Ising model on the 1/5-depleted square lattice, with J₁, J₁′, J₂′, J₃ and h

The infinite 1/5-depleted square lattice consists of the integer points (x, y) with x + 2y not divisible by 5, with metric R² = x² + y². Each site has a spin σ = ±1, and H = Σ J σᵢσⱼ − Σ h σᵢ, counting each pair once, with couplings labelled by symmetry class.

class | R² | example | pairs per site
1 | 1 | (1,0) to (2,0) | 1
1′ | 1 | (0,1) to (1,1) | 1/2
2′ | 2 | (1,0) to (2,1), ends share 2 class-1 neighbours | 1/2
3 | 4 | (1,0) to (3,0), a site at its midpoint | 1

Bound the ground-state energy per site, E₀, for (J₁, J₁′, J₂′, J₃, h) = (3, −3, 1, −2, 3), (3, 2, 2, 1, 3), (−4, −1, 2, 1, 3), (4, 4, −2, 1, 9), (−3, 3, 1, 1, 1) and (20, 15, −7, 8, 67).

With spatial averages M = ⟨σ⟩ and C = ⟨σᵢσⱼ⟩, the energy per site is E = J₁C₁ + (1/2)J₁′C₁′ + (1/2)J₂′C₂′ + J₃C₃ − hM. An inequality that holds in every state of a small cluster can be averaged over all the cluster's symmetry images. That makes it a linear constraint on these moments in any configuration, periodic or not. Below, a, b, c, … are the values on a cluster's sites, in order, and brackets give the classes of their pairs. Each step adds a constraint that the last optimum violates, and minimizes E again. The steps were picked from a wider search, with the final certificate known.

For (3, −3, 1, −2, 3), E = −3M + 3C₁ − (3/2)C₁′ + (1/2)C₂′ − 2C₃. Term by term, E ≥ −10 at the moments (M, C₁, C₁′, C₂′, C₃) = (1, −1, 1, −1, 1).
On the pair a (1,0), b (2,0) [in class 1], L₁ = ⟨(1−a)(1−b)⟩ = 1 − 2M + C₁ ≥ 0. It was −2 at the last optimum; now linear programming gives E ≥ −7 at (0, −1, 1, −1, 1).
On the straight row a (1,0), b (2,0), c (3,0) [ab in class 1; bc in 1′; ac in 3], ⟨(a+b−c)²⟩ = 3 + 2C₁ − 2C₁′ − 2C₃ ≥ 1, as the sum is odd, so L₂ = 1 + C₁ − C₁′ − C₃ ≥ 0. It was −2; now E ≥ −4 at (1, 1, 1, −1, 1).
On (1,0), (2,1) [in class 2′], L₃ = ⟨(1−a)(1−b)⟩ = 1 − 2M + C₂′ ≥ 0. It was −2, but (0, −1, −1, −1, 1) still reaches −4.
On (1,0), (2,0), (1,1) [ab, ac in 1; bc in 2′], (a+b+c)² ≥ 1 gives L₄ = 1 + 2C₁ + C₂′ ≥ 0. It was −2; now E ≥ −11/3 at (1/3, −1/3, −1/3, −1/3, 1).
On the square a (1,0), b (2,0), c (1,1), d (2,1) [ab, ac, bd, cd in 1; ad, bc in 2′], ⟨(a+b+c+d−1)²⟩ = 5 − 8M + 8C₁ + 4C₂′ ≥ 1, so L₅ = 1 − 2M + 2C₁ + C₂′ ≥ 0. It was −2/3; now E ≥ −7/2 at (1/2, 0, 0, 0, 1).
The certificate is E + 7/2 = L₁ + (3/2)L₂ + (1/4)L₃ + (1/4)L₅ + (1/2)(1 − C₃), in which no term is negative. From above, a search of periodic cells suggests σ = −1 only at (0,−1), (0,1), (2,1), (0,3), with periods (4,−2), (2,4) (16-site cell). Per cell 8 of 16, 4 of 8, 4 of 8 and 0 of 16 pairs are antiparallel, which matches the optimum, so E₀ = −7/2.
Relative to the ordering energy (a uniformly random configuration’s energy minus this one’s), 7/2, the gap went 186%, 100%, 14%, 14%, 4.8%, 0, and dropping one constraint reopens it to 29% (L₁), 71% (L₂), 14% (L₃) or 4.8% (L₅). The simpler choice of σ = −1 only where x + y ≡ 0 mod 2 (8-site cell) has moments (0, −1, −1, 1, 1), so the certificate's nonzero term is L₃ = 2, and it lies (1/4)·2 = 1/2 above the lower bound.

For (3, 2, 2, 1, 3), E = −3M + 3C₁ + C₁′ + C₂′ + C₃. With L₁ to L₅, E ≥ −4 at (0, −1, −1, 1, −1).
On the sites of L₂, (a+b+c)² ≥ 1 gives L₆ = 1 + C₁ + C₁′ + C₃ ≥ 0. It was −2; now E ≥ −5/2 at (1/2, 0, −1, 0, 0).
On (0,1), (1,1) [in class 1′], L₇ = ⟨(1−a)(1−b)⟩ = 1 − 2M + C₁′ ≥ 0. It was −1, but (1/2, 0, 0, 0, −1) still reaches −5/2.
On (1,0), (3,0) [in class 3], L₈ = ⟨(1−a)(1−b)⟩ = 1 − 2M + C₃ ≥ 0. It was −1; now E ≥ −7/3 at (1/3, −1/3, −1/3, 1/3, −1/3).
The certificate is E + 7/3 = (1/6)L₁ + L₅ + (5/6)L₆ + (1/6)L₇ + (1/6)L₈. Take σ = −1 only where x + y ≡ 0 mod 3 (12-site cell). Per cell 8 of 12, 4 of 6, 2 of 6 and 8 of 12 pairs are antiparallel, which matches the optimum, so E₀ = −7/3.
Relative to the ordering energy, 7/3, the gap went 71%, 7.1%, 7.1%, 0, and dropping one constraint reopens it to 2.9% (L₁), 29% (L₅), 71% (L₆), 7.1% (L₇) or 7.1% (L₈). For general couplings the multipliers are (4J₁ − J₁′ − 5J₂′ − 2J₃ + h)/6 on L₁, J₂′/2 on L₅, (2J₁ + J₁′ − J₂′ + 2J₃ − h)/6 on L₆, (2J₁′ + J₂′ + h − 2J₁ − 2J₃)/6 on L₇ and (J₂′ + 4J₃ + h − 2J₁ − J₁′)/6 on L₈. Varying h alone, the proof holds for 2 ≤ h ≤ 8. Below 2 the structure is beaten by σ = −1 only where 2x − y ≡ 1, 4 mod 5 (4-site cell), with moments (0, −1, 1, 1, −1). Above 8 it is beaten by σ = −1 only where 2x − y ≡ 2 mod 5 (4-site cell), with moments (1/2, 0, 0, 0, 0).

For (−4, −1, 2, 1, 3), E = −3M − 4C₁ − (1/2)C₁′ + C₂′ + C₃. With L₁ to L₈, E ≥ −13/2 at (0, 1, 1, −1, −1).
On the sites of L₂, (a−b+c)² ≥ 1 gives L₉ = 1 − C₁ − C₁′ + C₃ ≥ 0. It was −2; now E ≥ −11/2 at (1, 1, 1, 1, 1).
The certificate is E + 11/2 = L₃ + (1/2)L₈ + (1/2)L₉ + (7/2)(1 − C₁). Take σ = +1 everywhere. Per cell 0 of 4, 0 of 2, 0 of 2 and 0 of 4 pairs are antiparallel, which matches the optimum, so E₀ = −11/2.
Relative to the ordering energy, 11/2, the gap went 18%, 0, and dropping one constraint reopens it to 36% (L₃) or 18% (L₉). Dropping just L₈ costs nothing. For general couplings the multipliers are J₂′/2 on L₃, (h − J₂′)/2 on L₈, (J₂′ + 2J₃ − h)/2 on L₉, (h − 2J₁ − J₂′ − 2J₃)/2 on (1 − C₁) and (h − J₁′ − J₂′ − 2J₃)/2 on (1 − C₁′). Varying J₁′ alone, the proof holds for J₁′ ≤ −1.

For (4, 4, −2, 1, 9), E = −9M + 4C₁ + 2C₁′ − C₂′ + C₃. With L₁ to L₉, E ≥ −19/3 at (1/3, −1/3, −1/3, 1, −1/3).
On a (−1,1), b (0,1), c (1,1), d (2,1), e (0,2), f (0,3), g (2,3), add these lines, whose means follow the arrows:
  −(d + f) − 2(a + b + c) → −8M
  2ab + cd → 3C₁
  2bc + ef → 3C₁′
  −2ae → −2C₂′
  2ac + bd + bf + dg → 5C₃
  cf − eg → 0, in a further class 4, with R² = 5
Over 2⁷ states the least sum is −7, so L₁₀ = 7 − 8M + 3C₁ + 3C₁′ − 2C₂′ + 5C₃ ≥ 0. It was −4/3; now E ≥ −25/4 at (1/4, −1/2, −1/2, 1, 0).
The certificate is E + 25/4 = (25/8)L₁ + (11/16)L₆ + (9/8)L₇ + (1/16)L₁₀ + (7/8)(1 − C₂′). Take σ = −1 only at (1,0), (3,0), (0,1), (2,1), (1,3), (0,4), with periods (4,−2), (2,4) (16-site cell). Per cell 12 of 16, 6 of 8, 0 of 8 and 8 of 16 pairs are antiparallel, which matches the optimum, so E₀ = −25/4.
Relative to the ordering energy, 25/4, the gap went 1.3%, 0, and dropping one constraint reopens it to 19% (L₁), 8.8% (L₆), 16% (L₇) or 1.3% (L₁₀). As M = 1/4 − (1/8)L₁ + (5/16)L₆ − (1/8)L₇ − (1/16)L₁₀ + (1/8)(1 − C₂′), any configuration within ε of E₀ has 1/4 − ε ≤ M ≤ 1/4 + (5/11)ε.

For (−3, 3, 1, 1, 1), E = −M − 3C₁ + (3/2)C₁′ + (1/2)C₂′ + C₃. With L₁ to L₁₀, E ≥ −6 at (0, 1, −1, −1, −1).
On the sites of L₄, (b+c−a)² ≥ 1 gives L₁₁ = 1 − 2C₁ + C₂′ ≥ 0. It was −2; now E ≥ −5 at (0, 1, −1, 1, −1).
The certificate is E + 5 = (1/2)L₇ + (1/2)L₁₁ + 2(1 − C₁) + (1 + C₁′) + (1 + C₃). Take σ = −1 only where 3x + y ≡ 1, 2, 8, 9 mod 10 (8-site cell). Per cell 0 of 8, 4 of 4, 0 of 4 and 8 of 8 pairs are antiparallel, which matches the optimum, so E₀ = −5.
Relative to the ordering energy, 5, the gap went 20%, 0, and dropping one constraint reopens it to 20% (L₁₁). Dropping just L₇ costs nothing. The simpler choice of σ = +1 everywhere has moments (1, 1, 1, 1, 1), so the certificate's nonzero terms are 1 + C₁′ = 2 and 1 + C₃ = 2, and it lies 2 + 2 = 4 above the lower bound.

For (20, 15, −7, 8, 67), E = −67M + 20C₁ + (15/2)C₁′ − (7/2)C₂′ + 8C₃. With L₁ to L₁₁, E ≥ −261/7 at (3/7, −1/7, −1/7, 1, −1/7).
On a (1,−2), b (0,−1), c (1,−1), d (1,0), e (−1,1), f (0,1), g (1,1), k (2,1), add:
  −(b + e) − 2(c + d + f + g) → −10M
  bc + dg + ef → 3C₁
  cd + fg → 2C₁′
  −(ab + dk) → −2C₂′
  ad + cg + eg + fk → 4C₃
  cf − be → 0, in class 4
Over 2⁸ states the least sum is −7, so L₁₂ = 7 − 10M + 3C₁ + 2C₁′ − 2C₂′ + 4C₃ ≥ 0. It was −4/7; now E ≥ −37 at (1/2, 0, 0, 1, 0).
The certificate is E + 37 = (37/2)L₁ + (13/2)L₇ + 6L₈ + (1/2)L₁₂ + (5/2)(1 − C₂′). Take σ = −1 only where 3x + y ≡ 2, 8 mod 10 (8-site cell). Per cell 4 of 8, 2 of 4, 0 of 4 and 4 of 8 pairs are antiparallel, which matches the optimum, so E₀ = −37.
Relative to the ordering energy, 37, the gap went 0.77%, 0, and dropping one constraint reopens it to 30% (L₁), 35% (L₇), 8.1% (L₈) or 0.77% (L₁₂). As C₃ = −(3/4)L₁ − (1/2)L₇ + (1/4)L₁₂ − (1/2)(1 − C₂′), any configuration within ε of E₀ has −(1/5)ε ≤ C₃ ≤ (1/2)ε.

The searches whose results were kept took 0.7 s.